Extinction rate of a population with splitting and triplet annihilation

Each site of an infinite chain is empty (0) or holds a particle (1). Strings of adjacent sites change as follows:
1 → 0 at rate 1
010 → 101 at rate 0.75
111 → 000 at rate 1.5
Bound the gap α above the empty state: the supremum of the rates at which the mean particle number decays exponentially from every finite start.

Bounds are rounded outwards (lower ones down, upper ones up). Percentages come from the printed bounds.

Let [w] count the occurrences of a pattern w, with * for any site, and let a prime denote the expected rate of change. Empty sites can be eliminated, as in [10] = [1] − [11]. Then
[1]′ = −0.25[1] − 1.5[11] − 3.75[111]
[11]′ = −2[11] + 1.5[1*1] − 4.5[111] − 0.75[1*11] − 0.75[11*1] − 1.5[1111]
[1*1]′ = 0.75[1] − 1.5[11] − 3.5[1*1] + 0.75[111] + 1.5[1**1] − 4.5[1111] − 0.75[1**11] − 0.75[1*111] − 0.75[11**1] − 0.75[111*1]
[111]′ = −4.5[111] + 0.75[1*11] + 0.75[11*1] − 4.5[1111] − 1.5[11*11] − 1.5[11111]

Lower bounds. These equations need not close. It is enough to find a combination F, at least a multiple of the particle number, with F′ ≤ −γF in every finite configuration; then α ≥ γ.
- F = [1] has F′ = −0.25[1] − 1.5[11] − 3.75[111]. On the configurations 1, 11, 101, 111, 1001, 1011, 1101, 1111, −F′/F is 0.25, 1.00, 0.25, 2.50, 0.25, 0.75, 0.75, 3.25. In general −F′ − 0.25F = 1.5[11] + 3.75[111] ≥ 0, so α ≥ 0.25.
- F = 8[1] − 4[11] − 2[1*1] + [111] = 3[1] + 3[01] + 2[001] + [011] has F′ = −3.5[1] − [11] + [1*1] − 18[111] − 3[1**1] + 3.75[1*11] + 3.75[11*1] + 10.5[1111] + 1.5[1**11] + 1.5[1*111] + 1.5[11**1] − 1.5[11*11] + 1.5[111*1] − 1.5[11111]. On the configurations 1, 11, 101, 111, 1001, 1011, 1101, 1111, −F′/F is 0.44, 0.67, 0.43, 1.97, 0.63, 0.54, 0.54, 2.00. In general −F′ − 0.4F = 0.3[001] + 2.3[111] + 0.75[0011] + 0.1[0101] + 12[0111] + 1.5[1001] + 0.65[1100] + 1.5[00011] + 3[00111] + 1.5[01001] + 1.5[01011] + 3[01111] + 3[11100] ≥ 0, so α ≥ 0.4.

Upper bounds. Ending the process once its particles span more than 3 sites only speeds the decay. The shapes 1, 11, 101, 111 then have the generator G = [[−1.75,0,0.75,0], [2,−2,0,0], [2,0,−3.5,0], [0,2,1,−4.5]]. The vector f = (18, 40, 15, 28) has −Gf = (20.25, 44, 16.5, 31) ≤ 1.13f, so α ≤ 1.13. Widths 2, 4, 6, 9, 12 with f optimized give 1.75, 0.722, 0.566, 0.5299, 0.5236 (the last in 4 s).

An F with F′ ≥ −γF likewise gives α ≤ γ. Linear programs over the patterns up to each length, verified in integers, give:
length | α ≥ | α ≤ | seconds
1 | 0.250 | 5.50 | 0.2
2 | 0.250 | 1.42 | 0.2
3 | 0.428 | 1.01 | 0.2
4 | 0.463 | 0.677 | 0.2
5 | 0.504 | 0.584 | 0.3
6 | 0.5193 | 0.550 | 0.8
8 | 0.5220 | 0.5295 | 14

So 0.5220 ≤ α ≤ 0.5236, a width of 0.31% of the upper bound. Counts of single sites reach 48% of the upper bound.